Free energy of the spin-½ Heisenberg antiferromagnet in a field on the medial bow-tie lattice at T = 3

The infinite medial bow-tie lattice has sites A to E in each cell (x,y). The bonds are A–B, A–C, A–D(0,−1), A–E(0,−1), B–C, B–C(−1,0), B–D, C–E, D–E, D–E(−1,0) and their translates, where a bare letter means cell 0. Each site has Pauli matrices σ = (X, Y, Z), and H is the sum of σᵢ·σⱼ over bonds and −4 Zᵢ over sites. Bound f = −T ln tr e^(−H/T) per site.

Bounds are rounded outwards (lower ones down, upper ones up). Gaps and their scale Δ come from the printed numbers, and Δ is rounded up.

Cover the lattice with copies of a tile of N sites. The product of their Gibbs states gives Nf ≤ −T ln tr e^(−H_tile/T) + ⟨cut bonds⟩ (Gibbs–Bogoliubov). For a lower bound, put bonds related by H's symmetries in one class, and divide each coupling in the tile by the share of its class that the tiles keep. H is then the mean of that tiling's symmetric images, and as f is concave in H, Nf is at least the scaled tile's free energy.

The tile 1 = A, 2 = B, 3 = C, 4 = D, 5 = E has these levels, with Sᶻ = ΣZᵢ/2.
total spin 1/2: the characteristic polynomial has the factor E³ + 10E² + 8E − 48, and the levels are −8.355, −4 − 2√2, −3.357, −4 + 2√2, 1.712
total spin 3/2: −1 − √5, 1 − √5, −1 + √5, 1 + √5
total spin 5/2: 6
These are without the field, which adds −8 Sᶻ.
With them unrounded, the trace is e^(5.08) + e^(14/3) + e^(4.41) + e^(4.12) + e^(3.61) + … ≈ 560.2, and the cut bonds add 1.414, so f ≤ −3.5141. It lacks a class of bond, and so gives no lower bound.

These are the bounds from the most compact tiles found, with times that leave out that search.
N | bonds kept | f ≥ | f ≤ | time
5 | 6 of 10 | – | −3.5141 | 0.02 s
10 | 14 of 20 | −4.2327 | −3.5983 | 0.2 s

Now order the sites by y, then x, then letter. Give each a shield, a few earlier sites, and let h be its bonds to earlier sites plus its field. By strong subadditivity, f is at least the mean over sites of ⟨h⟩ − T[S(site and shield) − S(shield)]. Each term alone is at least −T ln λmax(R), where R is e^(−h/T) traced over the site.
A has the earlier neighbours E(0,−1), D(0,−1), and R has eigenvalues 3.004, 4.057, 5.619, 9.005. Its shield then grows by C(−1,0), E(−1,0).
B has the earlier neighbours A, C(−1,0), and R has eigenvalues 3.004, 4.057, 5.619, 9.005. Its shield then grows by E(−1,0), D(1,−1).
C has the earlier neighbours B, A, and R has eigenvalues 3.004, 4.057, 5.619, 9.005. Its shield then grows by D(1,−1), E(1,−1).
D has the earlier neighbours B, E(−1,0), and R has eigenvalues 3.004, 4.057, 5.619, 9.005. Its shield then grows by C, D(−1,0).
E has the earlier neighbours D, C, and R has eigenvalues 3.004, 4.057, 5.619, 9.005. Its shield then grows by D(1,−1), E(1,−1).
So −(3/5) ln(9.005 × 9.005 × 9.005 × 9.005 × 9.005) gives f ≥ −6.60. The Markov entropy decomposition instead minimizes that mean over density matrices that agree wherever their images under H's symmetries overlap, with shields grown to k sites. Its gap to the best tiling's f ≤ −3.5983 is given relative to Δ = 1.79, the most that the best lower bound lets f lie below −T ln 2.
k | unknown averages | f ≥ | gap/Δ | time
2 | 31 | −3.9472 | 19% | 0.2 s
3 | 127 | −3.8751 | 15% | 0.3 s
4 | 582 | −3.8676 | 15% | 1 s

These are some uncertified averages in the density matrices that attain those bounds.
average | k = 2 | k = 3 | k = 4
⟨XX⟩ on A, B | −0.202 | −0.201 | −0.199
⟨ZZ⟩ on A, B | −0.015 | −0.005 | −0.005
⟨XX⟩ on B, C | −0.255 | −0.219 | −0.216
⟨ZZ⟩ on B, C | −0.078 | −0.038 | −0.031
⟨XX⟩ on B, C(−1,0) | −0.342 | −0.315 | −0.305
⟨ZZ⟩ on B, C(−1,0) | −0.121 | −0.074 | −0.068
⟨XX⟩ on B, D | −0.342 | −0.318 | −0.314
⟨ZZ⟩ on B, D | −0.121 | −0.078 | −0.072
⟨Z⟩ on A | 0.456 | 0.444 | 0.444

For comparison, the high-temperature series −T ln 2 − 11T⁻¹ + (156/5)T⁻² − (217/6)T⁻³ is no bound. It is set beside the bounds on f here.
T | k = 3 ≥ | tiles ≤ | series
12 | −9.049 | −8.973 | −9.039
6 | −5.364 | −5.217 | −5.293
3 | −3.876 | −3.598 | −3.619
3/2 | −3.464 | −2.986 | −5.222
3/4 | −3.486 | −2.797 | −45.448